Zero-range trimers of two identical ¹⁶⁸Er bosons and one ⁴¹K atom

Two identical ¹⁶⁸Er bosons and one ⁴¹K atom are at rest in the continuum, with orbital angular momentum L = 0. Units are such that ħ²/2m = 41/168 and 1. The ¹⁶⁸Er–⁴¹K pairs alone have zero-range s-wave forces, which act only while the third particle's wave number q is below Λ = 1. The scattering length is a = −20, −100, −1000, ∞, 5000, 100 or 20. Enclose the trimers' energies E = −B.

Bounds and ranges are rounded outwards (lower ends down, upper ends up), with λ rounded up. Percentage excesses and successive ratios come from the printed bounds.

Counting levels. Below the dimer threshold, the number of levels under −B equals the number of eigenvalues above 1 of the Skorniakov–Ter-Martirosian kernel K(q, q′) on 0 < q < Λ (Birman–Schwinger). With k = ħ²/2m, a pair ij and its spectator l have kinetic energy κp² + νq², where κ = kᵢ + kⱼ and ν = kₗ + kᵢkⱼ/κ, and d(q) is the pair's inverse scattering amplitude. Passing a particle k from a pair κ to a pair κ′ contributes w/(π sin φ) times the Legendre function Q₀(z) = artanh(1/z), where sin φ = k/√(κκ′) and w counts the exchanges:
¹⁶⁸Er–⁴¹K has κ = 209/168 and ν ≈ 0.4402, so d(q) = √(0.3539q² + 0.8038B) − 1/a;
w = 1 and sin φ ≈ 0.8038 give K ≈ 0.3960 Q₀[((209/168)q² + (209/168)q′² + B)/(2qq′)]/√(d(q) d(q′)).
These decimals are rounded, and everything is calculated from the unrounded κ, ν and sin φ.

Scale invariance. At B = 1/a = 0 and without the cut-off, K multiplies q^(is − 1/2) by 2w sinh(φs)/[s sin 2φ cosh(πs/2)]. At s = 0 and φ ≈ 0.93370 this becomes 2wφ/sin 2φ, which is at most λ = 1.953. It falls to 1 at s₀ ∈ [0.90540, 0.90541], so when every a is infinite there is an Efimov tower, with energy ratios tending to exp(2π/s₀) ≈ 1032. Since Q₀ is positive and falls as B grows, Schur's test rules out levels below −B if d(q) ≥ λq√(ν/κ) for all q < Λ. Take a = ∞. The worst q is Λ, so B ≤ κ(λΛ√(ν/κ) + 1/a)² − νΛ² ≤ 1.24.

Sharper tests. A trace of K² or K⁴ below 1 also excludes levels. For two-sided bounds, K is interpolated at n Gauss points on each of about 8 panels (more at shallower depths). Analyticity bounds the error in the Hilbert–Schmidt norm by a δ ∝ 3⁻ⁿ, and no eigenvalue moves by more. For the lowest level:
test | B ≥ | B ≤ | its excess over the best lower bound | time
Schur's test | – | 1.24 | 13541% | <0.01 s
tr K² < 1 | – | 0.0119 | 31% | 0.06 s
tr K⁴ < 1 | – | 0.0092183 | 1.4% | 0.06 s
n = 7, δ ≈ 0.091 | 0.0016 | 0.019 | 109% | 0.1 s
n = 10, δ ≈ 0.0034 | 0.00884 | 0.00959 | 5.5% | 0.1 s
n = 14, δ ≈ 4.2×10⁻⁵ | 0.0090873 | 0.0090936 | 0.034% | 0.1 s
n = 19, δ ≈ 1.7×10⁻⁷ | 0.009090464 | 0.009090520 | 0.00062% | 0.1 s
At that level K's largest eigenvalues in size are about 1.000, 0.304, 0.099, 0.036 and 0.014; all but the 1 are slack in the traces. As the depth below threshold shrinks, the three highest eigenvalues rise (uncertified; the trace runs over all, unrounded):
depth | first | second | third | tr K²
0.9 | 0.1330 | 0.00488 | 0.00025 | 0.01770
0.09 | 0.5588 | 0.0885 | 0.0174 | 0.3205
0.009 | 1.002 | 0.3054 | 0.0998 | 1.108
0.0009 | 1.296 | 0.5623 | 0.2391 | 2.067
9×10⁻⁵ | 1.481 | 0.7988 | 0.4031 | 3.056
9×10⁻⁷ | 1.682 | 1.159 | 0.7276 | 5.042
9×10⁻⁹ | 1.779 | 1.391 | 0.9967 | 7.029

The spectrum, with n = 19 (14 for the last column) and up to five levels. Depths are measured from the threshold.
a | threshold B | depths of the levels | any other is shallower than
−20 | 0 | none found | 4×10⁻¹²
−100 | 0 | [0.006503, 0.006504] | 4×10⁻¹²
−1000 | 0 | [0.008819, 0.008820]; [1.536×10⁻⁶, 1.537×10⁻⁶] | 4×10⁻¹²
∞ | 0 | [0.0090904, 0.0090906]; [8.7151×10⁻⁶, 8.7154×10⁻⁶]; [8.4410×10⁻⁹, 8.4417×10⁻⁹]; [8.1757×10⁻¹², 8.1766×10⁻¹²] | 4×10⁻¹²
5000 | 4.976×10⁻⁸ | [0.009144, 0.009145]; [1.048×10⁻⁵, 1.049×10⁻⁵]; [6.335×10⁻⁸, 6.336×10⁻⁸] | 5×10⁻¹²
100 | 0.0001244 | [0.01181, 0.01182]; [9.188×10⁻⁵, 9.189×10⁻⁵] | 1×10⁻⁸
20 | 0.003110 | [0.02259, 0.02260]; [0.0001516, 0.0001517] | 3×10⁻⁷
At a = ∞ successive ratios lie in [1043, 1044], [1032, 1033] and [1032, 1033], against the limit of about 1032. At a = −100 and −1000 the trimer is Borromean, as no pair binds.